From density inequalities to an energy bound: Zr¹⁵⁺

Zr¹⁵⁺ (manganese-like zirconium) has 25 electrons and a fixed nucleus, with H = Σᵢ(−½∇ᵢ² − 40/rᵢ) + W (continuum, nonrelativistic, atomic units), where W sums 1/rᵢⱼ over 300 pairs. A state with density ρ has kinetic energy T ≥ K∫ρ^(5/3) with K = 2.235 (Lieb–Thirring, with Frank, Hundertmark, Jex and Nam's constant), and ⟨W⟩ ≥ D(ρ) − C∫ρ^(4/3) with C = 1.68 (Lieb–Oxford), where D is the Hartree energy. Use them to bound Zr¹⁵⁺'s lowest energy E.

Bounds are rounded outwards (lower ones down, upper ones up). Gaps and percentages come from the printed numbers.

The Hartree–Fock determinant [Ar] 3d⁷ ⁴F gives E ≤ −3440. It has T = 3441 against K∫ρ^(5/3) = 2511, and a repulsion 98 below its Hartree energy against the allowance C∫ρ^(4/3) = 210 (ρ spherically averaged). So Lieb–Thirring gives away 930, or 27% of T, and Lieb–Oxford 112.

Without W, Lieb–Thirring gives E ≥ −1.471 × 40² × 25^(1/3) ≥ −6882, where the exact shells give −40²(2/2 + 8/8 + 15/18) ≥ −4534. To keep W, use D(ρ) ≥ ∫Vρ − D(σ), which drops D(ρ − σ) ≥ 0. Here σ is a sum of Gaussians of charges q and radii a, with the potential V = Σq erf(r/a)/r. Then E ≥ 25μ − D(σ) + ∫min[Kρ^(5/3) − Cρ^(4/3) − (40/r − V + μ)ρ], minimized over ρ at each point. With (q, a) = (0.36, 0.0068), (2.1, 0.032), (7.3, 0.1), (15.3, 0.28) and μ = −22, E ≥ −5588. That is still 1054 below the bare shells.

Instead, apply Lieb–Thirring only to a share ε of T, just to tame the concave term, and keep the rest exact. As f(ρ) = εKρ^(5/3) − Cρ^(4/3) ≥ −C²ρ/(4εK), that costs about εT + 25C²/(4εK) = 3441ε + 7.89/ε, which suggests ε ≈ 0.048. The full bound is best at ε = 0.046, which leaves 25 electrons in h = −0.477∇² − 40/r + V − C²/(0.184K), a shift of about 6.86. Then (q, a) = (1.3, 0.022), (6.6, 0.099), (7.7, 0.31), (9.4, 0.39) gives D(σ) ≤ 1054.11 (the unrounded sum of self-energies near 30.6, 176, 76.3, 90.4 and cross terms near 95.5, 36.3, 35.3, 176, 174, 164) and, per electron, the lower bounds 1s² −679.96, 2s² −109.40, 2p⁶ −101.57, 3s² −33.70, 3p⁶ −30.89, 3d⁷ −25.92, so E ≥ −2622.32 − 1054.11 ≥ −3677.

A better line under f is a tangent to its convex envelope g, taken at the local value of σ: f(ρ) ≥ g(σ) + g′(σ)(ρ − σ). For ε = 0.064, g = f above ρ = (C/(2εK))³ = 203, where the determinant has about 7.0 electrons. Now h = −0.468∇² − 40/r + V + g′(σ), with (q, a) = (0.18, 0.011), (1.3, 0.027), (6.5, 0.1), (17, 0.35). The tables give its terms at a few radii (adding V's parts as rounded), and then its filled levels beside the unscreened ones.

r | σ | V | g′(σ)
0.02 | 8940 | 9 + 46 + 72 + 55 = 182 | 56.2
0.05 | 1360 | 4 + 26 + 68 + 54 = 152 | 4.45
0.1 | 495 | 2 + 13 + 55 + 53 = 123 | −2.80
0.2 | 72.8 | 0.9 + 6.5 + 32.3 + 49.4 = 89.1 | −4.93
0.5 | 9.25 | 0.4 + 2.6 + 13.0 + 32.5 = 48.5 | −4.93
1 | 0.0203 | 0.2 + 1.3 + 6.5 + 17.0 = 25.0 | −4.93

subshell | electrons | −40²/(1.872n²) | determinant's orbital energy | level ≥
1s | 2 | −855 | −666 | −651.01
2s | 2 | −214 | −106 | −106.59
2p | 6 | −214 | −98.6 | −100.02
3s | 2 | −95.0 | −29.5 | −31.79
3p | 6 | −95.0 | −26.5 | −29.22
3d | 7 | −95.0 | −21.4 | −24.53

With D(σ) ≤ 1061.78 (the unrounded sum of self-energies near 1.18, 25.0, 169, 329 and cross terms near 9.06, 13.1, 9.86, 92.1, 71.0, 343) and ∫[σg′(σ) − g(σ)] ≤ 54.06, E ≥ −2525.93 − 1061.78 − 54.06 ≥ −3642. Other shares, with σ refitted, give:

ε | constant shift: E ≥ | tangent: E ≥ | gain
0.02 | −3807 | −3806 | 1
0.03 | −3710 | −3704 | 6
0.1 | −3794 | −3660 | 134
0.3 | −4803 | −3875 | 928

Evaluating each step in the determinant splits the gap (uncertified):

step | constant, ε = 0.046 | tangent, ε = 0.064
Lieb–Oxford | 112.0 | 112.0
Lieb–Thirring on εT | 42.8 | 59.5
replacing f by a line | 77.4 | 27.0
D(ρ − σ) | 0.3 | 0.4
the rest (orbital relaxation, mesh and rounding) | 4.5 | 3.1

The pointwise, constant and tangent bounds miss the determinant by 62%, 6.9% and 5.9% of its energy. In the last, Lieb–Oxford causes 55% of the gap. The bound −3642 closes 82% of the bare shells' gap. Onsager's smearing, which needs no share of T, gives the best bound, E ≥ −3530. The pointwise, constant and tangent bounds took 0.5, 0.8 and 4 seconds, but the constant one started from the σ of Onsager's bound, which took 4.